Kerr modes with pair creation on an infinite decorated chain of three sites per cell

The a are boson annihilation operators, with no limit on the numbers n = a†a. H is the sum of h over all shifts of the site numbers by multiples of 3. Enclose the ground-state energy per cell, e₀, for
  (a) h = −8a₁†a₁ − 8a₂†a₂ − 2a₃†a₃ + a₁†²a₁² + a₂†²a₂² + a₃†²a₃² − (a₁a₂ + a₁a₃ + 3a₂a₅ + 8a₂² + a₃a₄ + 2a₃² + h.c.)
  (b) h = 4a₁†a₁ − 8a₂†a₂ − 2a₃†a₃ + a₁†²a₁² + 2a₂†²a₂² + a₃†²a₃² − (a₁a₂ + a₁a₃ + 8a₁² + a₂a₅ + 8a₂² + 3a₃a₄ + h.c.)
  (c) h = 2a₁†a₁ + 4a₂†a₂ − 8a₃†a₃ + a₁†²a₁² + 3a₂†²a₂² + a₃†²a₃² − (2a₁a₂ + 3a₁a₃ + 3a₁² + 2a₂a₅ + 3a₂² + 3a₃a₄ + h.c.)
  (d) h = −4a₁†a₁ − 8a₃†a₃ + 3a₁†²a₁² + 2a₂†²a₂² + 3a₃†²a₃² − (4a₁a₂ + 4a₁a₃ + 4a₁² + 4a₂a₅ + 4a₂² + 4a₃a₄ + 8a₃² + h.c.)

(a) With |A|² = A†A, put each term that changes the n's into a square:
  (1/2)|2a₁ − a₂†|² = 1/2 + 2a₁†a₁ + (1/2)a₂†a₂ − (a₁a₂ + h.c.)
  |a₁ − a₃†|² = 1 + a₁†a₁ + a₃†a₃ − (a₁a₃ + h.c.)
  3|a₂ − a₅†|² = 3 + 3a₂†a₂ + 3a₅†a₅ − (3a₂a₅ + h.c.)
  |a₃ − a₄†|² = 1 + a₃†a₃ + a₄†a₄ − (a₃a₄ + h.c.)
  (2/3)|−12 + a₂²|² = 96 + (2/3)a₂†²a₂² − (8a₂² + h.c.)
  (1/2)|−4 + a₃²|² = 8 + (1/2)a₃†²a₃² − (2a₃² + h.c.)
Since a†²a² = n(n − 1), what is left, up to shifts, is −219/2 and a function of each whole number n:
  n₁(n₁ − 1) − 12n₁ ≥ −42, at n₁ = 6
  (1/3)n₂(n₂ − 1) − (29/2)n₂ ≥ −165, at n₂ = 22
  (1/2)n₃(n₃ − 1) − 4n₃ ≥ −10, at n₃ = 4
The squares are nonnegative, so adding all this gives e₀ ≥ −653/2 = −326.5.

For an upper bound, take coherent states with α = (2.5, 4, 2) in every cell, which replace each a and a† by its α. Then ⟨h⟩ = −8·6.25 − 8·16 − 2·4 + 39.0625 + 256 + 16 − 2·10 − 2·5 − 6·16 − 16·16 − 2·5 − 4·4 = −282.9375.

Hence −326.5 ≤ e₀ ≤ −282.9375, a gap of 15% of the trial energy's depth below the vacuum (at 0).

(b) Take
  (1/20)|4a₁ − 5a₂†|² = 5/4 + (4/5)a₁†a₁ + (5/4)a₂†a₂ − (a₁a₂ + h.c.)
  (1/20)|4a₁ − 5a₃†|² = 5/4 + (4/5)a₁†a₁ + (5/4)a₃†a₃ − (a₁a₃ + h.c.)
  |a₂ − a₅†|² = 1 + a₂†a₂ + a₅†a₅ − (a₂a₅ + h.c.)
  (3/20)|5a₃ − 4a₄†|² = 12/5 + (15/4)a₃†a₃ + (12/5)a₄†a₄ − (3a₃a₄ + h.c.)
  |−8 + a₁²|² = 64 + a₁†²a₁² − (8a₁² + h.c.)
  (8/7)|−7 + a₂²|² = 56 + (8/7)a₂†²a₂² − (8a₂² + h.c.)
What is left, up to shifts, is −1259/10 and
  nothing on site 1
  (6/7)n₂(n₂ − 1) − (45/4)n₂ ≥ −171/4, at n₂ = 7
  n₃(n₃ − 1) − 7n₃ ≥ −16, at n₃ = 4
So e₀ ≥ −184.65.

For an upper bound, take coherent states with α = (3, 2.5, 2) in every cell. Then ⟨h⟩ = 4·9 − 8·6.25 − 2·4 + 81 + 2·39.0625 + 16 − 2·7.5 − 2·6 − 16·9 − 2·6.25 − 16·6.25 − 6·6 = −166.375.

Hence −184.65 ≤ e₀ ≤ −166.375, a gap of 11% of the trial energy's depth below the vacuum (at 0).

(c) Take
  (1/3)|2a₁ − 3a₂†|² = 3 + (4/3)a₁†a₁ + 3a₂†a₂ − (2a₁a₂ + h.c.)
  3|a₁ − a₃†|² = 3 + 3a₁†a₁ + 3a₃†a₃ − (3a₁a₃ + h.c.)
  2|a₂ − a₅†|² = 2 + 2a₂†a₂ + 2a₅†a₅ − (2a₂a₅ + h.c.)
  3|a₃ − a₄†|² = 3 + 3a₃†a₃ + 3a₄†a₄ − (3a₃a₄ + h.c.)
  (1/2)|−6 + a₁²|² = 18 + (1/2)a₁†²a₁² − (3a₁² + h.c.)
  (1/2)|−3 + 2a₂²|² = 9/2 + 2a₂†²a₂² − (3a₂² + h.c.)
What is left, up to shifts, is −67/2 and
  (1/2)n₁(n₁ − 1) − (16/3)n₁ ≥ −17, at n₁ = 6
  n₂(n₂ − 1) − 3n₂ ≥ −4, at n₂ = 2
  n₃(n₃ − 1) − 14n₃ ≥ −56, at n₃ = 7
So e₀ ≥ −221/2 = −110.5.

For an upper bound, take coherent states with α = (2.4, 1.2, 2.6) in every cell. Then ⟨h⟩ = 2·5.76 + 4·1.44 − 8·6.76 + 33.1776 + 3·2.0736 + 45.6976 − 4·2.88 − 6·6.24 − 6·5.76 − 4·1.44 − 6·1.44 − 6·6.24 = −87.064.

Hence −110.5 ≤ e₀ ≤ −87.064, a gap of 27% of the trial energy's depth below the vacuum (at 0).

(d) Take
  4|a₁ − a₂†|² = 4 + 4a₁†a₁ + 4a₂†a₂ − (4a₁a₂ + h.c.)
  4|a₁ − a₃†|² = 4 + 4a₁†a₁ + 4a₃†a₃ − (4a₁a₃ + h.c.)
  4|a₂ − a₅†|² = 4 + 4a₂†a₂ + 4a₅†a₅ − (4a₂a₅ + h.c.)
  4|a₃ − a₄†|² = 4 + 4a₃†a₃ + 4a₄†a₄ − (4a₃a₄ + h.c.)
  |−4 + a₁²|² = 16 + a₁†²a₁² − (4a₁² + h.c.)
  (4/5)|−5 + a₂²|² = 20 + (4/5)a₂†²a₂² − (4a₂² + h.c.)
  (8/5)|−5 + a₃²|² = 40 + (8/5)a₃†²a₃² − (8a₃² + h.c.)
What is left, up to shifts, is −92 and
  2n₁(n₁ − 1) − 16n₁ ≥ −40, at n₁ = 4
  (6/5)n₂(n₂ − 1) − 12n₂ ≥ −36, at n₂ = 5
  (7/5)n₃(n₃ − 1) − 16n₃ ≥ −54, at n₃ = 6
So e₀ ≥ −222.

For an upper bound, take coherent states with α = (2, 2.2, 2.2) in every cell. Then ⟨h⟩ = −4·4 − 8·4.84 + 3·16 + 2·23.4256 + 3·23.4256 − 8·4.4 − 8·4.4 − 8·4 − 8·4.84 − 8·4.84 − 8·4.4 − 16·4.84 = −182.072.

Hence −222 ≤ e₀ ≤ −182.072, a gap of 22% of the trial energy's depth below the vacuum (at 0).